Relaxation rate of a kinetically constrained spin chain

In equilibrium the sites of an infinite chain independently hold 0 or 1, with probabilities 1/2 and 1/2. Site i is redrawn at rate 1 in the surroundings ·11, at rate 2 in the surroundings ·10 and at rate 3 in the surroundings ·01 (the dot is site i), and is frozen otherwise. Bound the generator's gap Δ.

All bounds are rounded outwards (lower ones down, upper ones up). The percentage width comes from the printed bounds.

Minus the generator is H = Σhᵢ, where hᵢ = g(1 − average over site i), and the rate g depends on the context, which is written with a dot for that site. A site with 11 on its right is always mobile, so that string can spread to free any site, and only constants are invariant.

On 2 free sites (in parentheses) between fixed ones, the nonzero blocks of H are
(00,01,10,11)01: [[3,−3,0,0], [−3,5,0,−2], [0,0,3,−3], [0,−2,−3,5]]/2, characteristic polynomial x(x − 3)(x² − 5x + 3), eigenvalues 0, (5 − √13)/2, 3, (5 + √13)/2
(00,01,10,11)10: [[5,−2,−3,0], [−2,3,0,−1], [−3,0,5,−2], [0,−1,−2,3]]/2, characteristic polynomial x(x − 2)(x² − 6x + 7), eigenvalues 0, 3 − √2, 2, 3 + √2
(00,01,10,11)11: [[4,−1,−3,0], [−1,2,0,−1], [−3,0,4,−1], [0,−1,−1,2]]/2, characteristic polynomial x(x − 1)(x² − 5x + 5), eigenvalues 0, 1, (5 − √5)/2, (5 + √5)/2
(01,11)00: [[1,−1], [−1,1]], eigenvalues 0, 2

On 3 free sites, the slowest blocks of H are
(000,001,010,011,100,101,110,111)01: [[3,−3,0,0,0,0,0,0], [−3,8,0,−2,0,−3,0,0], [0,0,5,−3,0,0,−2,0], [0,−2,−3,6,0,0,0,−1], [0,0,0,0,3,−3,0,0], [0,−3,0,0,−3,8,0,−2], [0,0,−2,0,0,0,5,−3], [0,0,0,−1,0,−2,−3,6]]/2, characteristic polynomial x(x − 3)(x² − 5x + 3)(4x⁴ − 56x³ + 256x² − 428x + 219), eigenvalues 0, (5 − √13)/2, 0.934, 1.94, 3, …
(000,001,010,011,100,101,110,111)11: [[4,−1,−3,0,0,0,0,0], [−1,5,0,−1,0,−3,0,0], [−3,0,6,−1,0,0,−2,0], [0,−1,−1,3,0,0,0,−1], [0,0,0,0,4,−1,−3,0], [0,−3,0,0,−1,5,0,−1], [0,0,−2,0,−3,0,6,−1], [0,0,0,−1,0,−1,−1,3]]/2, characteristic polynomial x(x − 1)(x² − 5x + 5)(4x⁴ − 48x³ + 196x² − 312x + 161), eigenvalues 0, 1, 1.02, (5 − √5)/2, 1.96, …

Upper bounds. A test function Σₓe^(ikx)uₓ gives Δ ≤ f/S, its Dirichlet form over its variance, per site. Below, [w] is 1 where the string w occurs and 0 elsewhere. For u = [000000] at k = 0, f sums probability × rate × |change|² over one direction of each move that contributes: 00000(1→0)01 1/256 × 3/2 × 4; 00000(1→0)10 1/256 × 1 × 1; 00000(1→0)11 1/256 × 1/2 × 1; 10000(1→0)01 1/256 × 3/2 × 1. S is the Fourier sum of the covariances at all distances. The best few distinct bounds from each length of string, with k the best multiple of π/2 or π/3 for each u:
u | mean | covariance at distance 0, 1, … | k | S | f | Δ ≤
[0] | 1/2 | 1/4 | 0 | 1/4 | 3/8 | 3/2
[00] | 1/4 | 3/16, 1/16 | 0 | 5/16 | 9/16 | 9/5
[000] | 1/8 | 7/64, 3/64, 1/64 | 0 | 15/64 | 9/32 | 6/5
[100] | 1/8 | 7/64, −1/64, −1/64 | π/2 | 9/64 | 3/16 | 4/3
[0000] | 1/16 | 15/256, 7/256, 3/256, 1/256 | 0 | 37/256 | 9/64 | 36/37
[00000] | 1/32 | 31/1024, 15/1024, 7/1024, 3/1024, … | 0 | 83/1024 | 9/128 | 72/83
[000000] | 1/64 | 63/4096, 31/4096, 15/4096, 7/4096, … | 0 | 177/4096 | 9/256 | 48/59
Optimizing u on 2, 3, 7, 9 sites (2, 4, 64, 256 parameters, 0.3 s) gives Δ ≤ 3/2, 0.986, 0.612, 0.543.

Lower bounds. Let εₘ be the least nonzero level of m consecutive terms with the worst fixed boundary. Terms more than 2 apart commute, so their products are ≥ 0, and ‖h‖ ≤ 3. Squaring the block and adding its translates, as Knabe did, then gives Δ ≥ (mεₘ − 2² × 3)/(m − 2), which no length below makes positive. More flexibly, a semidefinite program makes Σᵢⱼhᵢhⱼ/(m − |i − j|) − γΣhᵢ/m + Y⊗1 − 1⊗Y ≥ 0 on the block, where Y acts on the excited states of m − 1 terms, within each class of strings that they connect. Over all translates Y cancels and only distant products are missing, so H² ≥ γH and Δ ≥ γ.
m | largest matrix | εₘ ≥ | that boundary | unknowns in Y | γ | seconds
3 | 8 | 0.6972 | …01 | 19 | fails (≈ −0.73) | 0.02
4 | 16 | 0.6276 | …01 | 91 | fails (≈ −0.044) | 0.03
5 | 32 | 0.6162 | …01 | 395 | 0.292 | 0.1
6 | 64 | 0.5563 | …01 | 1643 | 0.333 | 2
7 | 128 | 0.5323 | …01 | 6699 | 0.356 | 56
8 | 256 | 0.5073 | …01 | – | not run | 0.2

What mattered at m = 6. Each version of that inequality is limited by a worst block state (uncertified), whose products at distance 0, 1, … add up to about the best γ, in units of its energy. With Y = 0 it has 10, 8, 16, 26, 13, 27% of its energy on successive terms, whereas Y forces equal shares.
version | % of its energy in the leading contexts | products by distance | γ
Y = 0 | ·01: 76, ·10: 21, ·11: 3 | 2.727, −0.493, −2.749, 0.157, 0.103, 0.009 | none
no products beyond distance 2 | ·01: 73, ·10: 20, ·11: 7 | 2.650, −0.259, −2.555 | none
full | ·01: 74, ·10: 19, ·11: 7 | 2.676, −0.247, −2.365, 0.145, 0.116, 0.009 | 0.333

So 0.356 ≤ Δ ≤ 0.543, a width of 34% of the upper bound.